Ground state of 12 particles with the inverse-cube repulsion 1/r³ on a spherical cap

12 identical classical particles lie on the part z ≥ −1/2 of the sphere ρ² + z² = 1 (ρ is the distance from the z axis). Each of the 66 pairs adds v = 1/r³, with r the straight-line distance. Enclose the lowest energy E₀ over all configurations.

Bounds are rounded outwards (lower ones down, upper ones up). Gaps come from the printed bounds, and shares of the gap are rounded so that they add up.

The tangent in r² at r = 1.48 gives v ≥ 0.77117 − 0.21125r² (rounded outwards). All points lie in a ball of squared radius 1, so Σ_pairs r² ≤ 144, and E₀ ≥ 20.4. A regular 12-gon at ρ = 1 has the distances 0.518, 1, 1.414, 1.732, 1.932, 2. Unrounded, they give v = 7.21, 1.00, 0.354, 0.192, 0.139, 0.125, so E₀ ≤ 107.5.

The best of 600 numerical descents (point group Cs), with its particles grouped by place on the meridian, and with distances and energies from the unrounded positions:
particles | ρ | z | azimuths φ (°) | nearest r | Σv within
2 | 0.41 to 0.48 | 0.88 to 0.91 | 106 286 | 0.892 | 1.411
5 | 0.91 to 0.99 | 0.15 to 0.42 | 0 68 145 212 286 | 0.89 to 1.01 | 4.414
5 | 0.866 | −0.5 | 34 106 179 245 327 | 0.92 to 0.99 | 5.992
Pairs between rows add 7.850 (1 with 2), 2.165 (1 with 3), 13.120 (2 with 3). The total, verified and rounded up, gives E₀ ≤ 34.96.

Let K(x, x′) = Σ_m K_m(s, s′) cos m(φ − φ′), s being the place on the meridian. If each K_m is a positive semidefinite form in a few functions of s, then Σ_ij K, with i = j included, is a sum of squares. Subtracting it and sharing the one-body terms among the pairs gives E₀ ≥ 66 min [v − 2K(x, x′) + W(x) + W(x′)] with W = −K(x, x)/11. With functions adapted to the trial configuration above, a semidefinite program picks K at sampled positions, and the minimum is then bounded rigorously on small cells that cover all positions. Its dual, the relaxed optimum, is a pair distribution that no configuration need have. The table gives its (uncertified) particle count and mean z in zones cut midway between the rows above. Gaps are relative to 12a|v′(a)| = 45.2, with a = 0.927 the median nearest distance.
functions for m = 0, 1, … | relaxed optimum | lower bound | gap | seconds
3 2 1 | 1.25 at 0.91, 5.09 at 0.3, 5.66 at −0.5 | 26.41 | 19% | 3.4
4 3 2 1 | 0.48 at 0.87, 5.06 at 0.56, 6.46 at −0.48 | 31.71 | 7.2% | 3.2
6 4 3 3 2 1 | 1.43 at 0.91, 5.18 at 0.39, 5.39 at −0.49 | 34.11 | 1.9% | 4.2
8 6 5 5 4 3 2 2 | 1.01 at 1, 5.53 at 0.42, 5.46 at −0.5 | 34.37 | 1.3% | 5.9
10 8 8 7 6 6 5 4 3 3 2 1 | 1 at 1, 5.54 at 0.42, 5.46 at −0.5 | 34.44 | 1.2% | 7.9

Of the best kernel's gap of 0.52 (with shares from unrounded values), 35% is the trial's Σ_ij K, led by m = 10 (14%), m = 5 (8%) and m = 7 (5%). Passing from sampled positions to whole cells loses 1%, and the rest is pairs above the minimum.

The number n of particles with z > cos(π/4) ≈ 0.707 is 2 in the trial and 1 in the best kernel's relaxed optimum. Once n is fixed, pairs with two, one or no particles there can have separate minima. For n = 2 a new kernel gives 1 × 0.54824 + 20 × 0.54616 + 45 × 0.51624 ≥ 34.70. One more kernel is made for n = 0 to 1 together and one for n = 3 to 12 together (21 s in all), and each n takes the best bound from any kernel, the earlier ones included:
n | E, at least
0 | 35.21
1 | 34.44
2 | 34.70
3 | 35.03
4 | 35.54
5 to 12 | 36.04
Bounds above 34.96 rule out all but n = 1 and 2 for a ground state. In all, 34.44 ≤ E₀ ≤ 34.96, a gap of 1.2% against the tangent's 32%.